From DQ towards DQG, one inequality at a time: HCGe with Ge–C at 2.6 Å, (7e, 7o)

The model geometry is linear, with these bond lengths in Å: Ge–C 1.77; C–H 1.09. From there Ge–C is set to 2.6 Å, the pieces moving rigidly. H is the Coulomb Hamiltonian of 7 electrons in the 7 natural orbitals of a ²B₁ CASSCF/def2-SVP solution, with 16 inner orbitals (9 a₁, 1 a₂, 3 b₁, 3 b₂) kept full. This finite model is defined by its integrals in double precision, and its lower bounds say nothing about the continuum.

Orbitals (C2v labels; main atomic weights):
1 (a₁): Ge 4sσ
2 (a₁): σ(Ge–C); Ge 4p 33%, C 2s 32%, C 2p 31%
3 (b₂): π(Ge–C); Ge 4p 54%, C 2p 45%
4 (b₁): C 2pπ
5 (b₂): π*(Ge–C); C 2p 54%, Ge 4p 46%
6 (a₁): σ*(Ge–C); Ge 4p 65%, C 2s 17%
7 (b₁): Ge 4pπ

The determinant Φ with occupations |2221000⟩ and unpaired spins up lies at −2113.2244 hartree. E is H's lowest doublet eigenvalue, in millihartree (mEh) from there, and −E will be called the correlation energy. Starting from the DQ lower bound, how much does each short violated inequality of type G buy?

Energy bounds are rounded outwards (lower ones down, upper ones up). The gaps and percentages that follow come from the printed numbers.

⟨H⟩ is linear in the one- and two-electron density matrices (the moments), so its minimum under conditions that every state obeys is a lower bound, here certified in interval arithmetic. The minimizing moments are called the optimum. With annihilators a, occupations n = a†a and their total N, ⟨B†B⟩ ≥ 0 for any linear combination B of monomials aa (D), a†a† (Q) or a†a (G). With S_z = S = 1/2, the sum rules are ⟨X(N↑ − 4)⟩ = ⟨X(N↓ − 3)⟩ = ⟨XS₊⟩ = 0 for X = 1 or a†a.

Full CI (196 ²B₁ functions) gives a state Ψ with the leading weights |2221000⟩ 0.616, |2201200⟩ 0.145, |2211100⟩ 0.101, |2111110⟩ 0.036, |2121010⟩ 0.018, |2021020⟩ 0.013 and occupations 1.966, 1.857, 1.501, 0.976, 0.500, 0.140, 0.060. Another doublet lies only about 21 mEh higher, so an optimum may resemble a mixture of states more than Ψ. Ψ proves E ≤ −155.5 and is numerically exact, so a lower bound's gap to that is its own slack. DQ gives E ≥ −1177.9, a gap of 657% of the correlation energy, and DQG gives E ≥ −178.5 (15%, in 0.2 s). Each step below finds a few monomials that expose a violation in the last optimum, imposes the condition on all their combinations (a small block of its matrix), and minimizes again. Progress is given as a share of the way from DQ to DQG. Moments are uncertified, and those of the DQ optimum include the occupations 1.321, 1.025, 1.017, 1.012, 0.982, 0.692, 0.952.

Step 1. The optimum violates G on orbitals 4 [C 2pπ] and 7 [Ge 4pπ]. For B = a†₄↑a₇↓, B†B = (1−n₄↑)n₇↓ = n₇↓ − n₄↑n₇↓ has the mean 0.005 in Ψ, but −0.441 in that optimum. Then E ≥ −1176.7, up by 1.2, and 0.1% of the way.

Step 2. The optimum violates G on orbitals 4 [C 2pπ] and 7 [Ge 4pπ]. For B = a†₄↓a₇↓, B†B = (1−n₄↓)n₇↓ = n₇↓ − n₄↓n₇↓ has the mean 0.017 in Ψ, but −0.420 in that optimum. Then E ≥ −1174.2, up by 2.5, and 0.4% of the way.

Step 3. The optimum violates G on orbitals 3 [π(Ge–C)] and 5 [π*(Ge–C)]. For B = a†₃↓a₅↓, B†B = (1−n₃↓)n₅↓ = n₅↓ − n₃↓n₅↓ has the mean 0.202 in Ψ, but −0.376 in that optimum. Then E ≥ −1172.8, up by 1.4, and 0.5% of the way.

Step 4. The optimum violates G on orbitals 1 [Ge 4sσ], 2 [σ(Ge–C)], 4 [C 2pπ] and 7 [Ge 4pπ]. Take B₁ = a†₂↑a₇↓ and B₂ = a†₄↑a₁↓.
rounded mean of | Ψ | after step 3
B₁†B₁ = (1−n₂↑)n₇↓ = n₇↓ − n₂↑n₇↓ | 0.003 | 0.221
B₂†B₂ = n₁↓(1−n₄↑) = n₁↓ − n₁↓n₄↑ | 0.114 | 0.126
B₁†B₂ = a†₇↓a₂↑a†₄↑a₁↓ = a†₄↑a†₇↓a₂↑a₁↓ | 0.000 | −0.498
In the last column the cross term's size exceeds the Cauchy–Schwarz limit √(0.221×0.126) = 0.167. For B = B₁ + B₂, ⟨B†B⟩ = 0.221 + 0.126 − 2×0.498 = −0.649, against 0.117 in Ψ. Then E ≥ −1170.5, up by 2.3, and 0.7% of the way.

Step 5. The optimum violates G on orbitals 3 [π(Ge–C)], 4 [C 2pπ], 5 [π*(Ge–C)] and 7 [Ge 4pπ]. Take B₁ = a†₃↑a₅↓ and B₂ = a†₄↑a₇↓.
rounded mean of | Ψ | after step 4
B₁†B₁ = (1−n₃↑)n₅↓ = n₅↓ − n₃↑n₅↓ | 0.180 | 0.163
B₂†B₂ = (1−n₄↑)n₇↓ = n₇↓ − n₄↑n₇↓ | 0.005 | 0.000
B₁†B₂ = a†₅↓a₃↑a†₄↑a₇↓ = −a†₄↑a†₅↓a₇↓a₃↑ | −0.019 | −0.469
In the last column B₂ has a mean square of about zero, which by Cauchy–Schwarz leaves no room for such a cross term. For B = B₁ + B₂, ⟨B†B⟩ = 0.163 + 0.000 − 2×0.469 = −0.775, against 0.147 in Ψ. Then E ≥ −1168.5, up by 2.0, and 0.9% of the way.

Step 6. The optimum violates G on orbitals 3 [π(Ge–C)], 4 [C 2pπ], 5 [π*(Ge–C)] and 7 [Ge 4pπ]. Take B₁ = a†₃↑a₅↑ and B₂ = a†₄↓a₇↓.
rounded mean of | Ψ | after step 5
B₁†B₁ = (1−n₃↑)n₅↑ = n₅↑ − n₃↑n₅↑ | 0.203 | 0.094
B₂†B₂ = (1−n₄↓)n₇↓ = n₇↓ − n₄↓n₇↓ | 0.017 | 0.000
B₁†B₂ = a†₅↑a₃↑a†₄↓a₇↓ = −a†₄↓a†₅↑a₇↓a₃↑ | 0.000 | 0.358
In the last column B₂ has a mean square of about zero, which by Cauchy–Schwarz leaves no room for such a cross term. For B = B₁ − B₂, ⟨B†B⟩ = 0.094 + 0.000 − 2×0.358 = −0.622, against 0.220 in Ψ. Then E ≥ −1167.4, up by 1.1, and 1.1% of the way.

Step 7. The optimum violates G on orbitals 1 [Ge 4sσ] and 2 [σ(Ge–C)]. For B = a†₁↑a₂↓, B†B = (1−n₁↑)n₂↓ = n₂↓ − n₁↑n₂↓ has the mean 0.014 in Ψ, but −0.250 in that optimum. Then E ≥ −1165.4, up by 2.0, and 1.3% of the way.

Step 8. The optimum violates G on orbitals 3 [π(Ge–C)], 4 [C 2pπ] and 5 [π*(Ge–C)]. Take B₁ = a†₄↑a₃↓ and B₂ = a†₄↑a₅↓.
rounded mean of | Ψ | after step 7
B₁†B₁ = n₃↓(1−n₄↑) = n₃↓ − n₃↓n₄↑ | 0.025 | 0.230
B₂†B₂ = (1−n₄↑)n₅↓ = n₅↓ − n₄↑n₅↓ | 0.017 | −0.012
B₁†B₂ = (1 − n₄↑)a†₃↓a₅↓ | 0.002 | 0.342
The last column's −0.012 for B₂ is already impossible, and the cross term makes it worse. For B = B₁ − B₂, ⟨B†B⟩ = 0.230 − 0.012 − 2×0.342 = −0.466, against 0.038 in Ψ. Then E ≥ −1165.0, up by 0.4, and 1.3% of the way.

Step 9. The optimum violates G on orbitals 4 [C 2pπ] and 7 [Ge 4pπ]. For B = a†₄↑a₇↑, B†B = (1−n₄↑)n₇↑ = n₇↑ − n₄↑n₇↑ has the mean 0.025 in Ψ, but −0.161 in that optimum. Then E ≥ −1164.8, up by 0.2, and 1.3% of the way.

Step 10. The optimum violates G on orbitals 3 [π(Ge–C)], 4 [C 2pπ], 5 [π*(Ge–C)] and 7 [Ge 4pπ]. Take B₁ = a†₄↑a₇↑ and B₂ = a†₃↓a₅↓.
rounded mean of | Ψ | after step 9
B₁†B₁ = (1−n₄↑)n₇↑ = n₇↑ − n₄↑n₇↑ | 0.025 | 0.000
B₂†B₂ = (1−n₃↓)n₅↓ = n₅↓ − n₃↓n₅↓ | 0.202 | 0.000
B₁†B₂ = a†₇↑a₄↑a†₃↓a₅↓ = −a†₃↓a†₇↑a₅↓a₄↑ | −0.021 | 0.279
In the last column B₁ has a mean square of about zero, which by Cauchy–Schwarz leaves no room for such a cross term. For B = B₁ − B₂, ⟨B†B⟩ = 0.000 + 0.000 − 2×0.279 = −0.558, against 0.269 in Ψ. Then E ≥ −1163.5, up by 1.3, and 1.4% of the way.

Some later steps, taken in the same way:
step | type | the block's lowest eigenvalue | E ≥ | of the way | gap over −E
15 | G | −0.15 | −1161.1 | 1.7% | 647%
20 | G | −0.13 | −1158.2 | 2.0% | 645%
30 | G | −0.12 | −1151.8 | 2.6% | 641%
40 | G | −0.070 | −1145.4 | 3.3% | 637%

At step 10, withdrawing the block of step 1, 2, 3, 4, 5, 6, 7, 8, 9 or 10 would cost under 0.1, under 0.1, under 0.1, 4.0, 0.6, 1.2, 2.7, under 0.1, under 0.1 or 1.3 mEh. After step 40, the whole matrix still has an eigenvalue of −1.9 in G.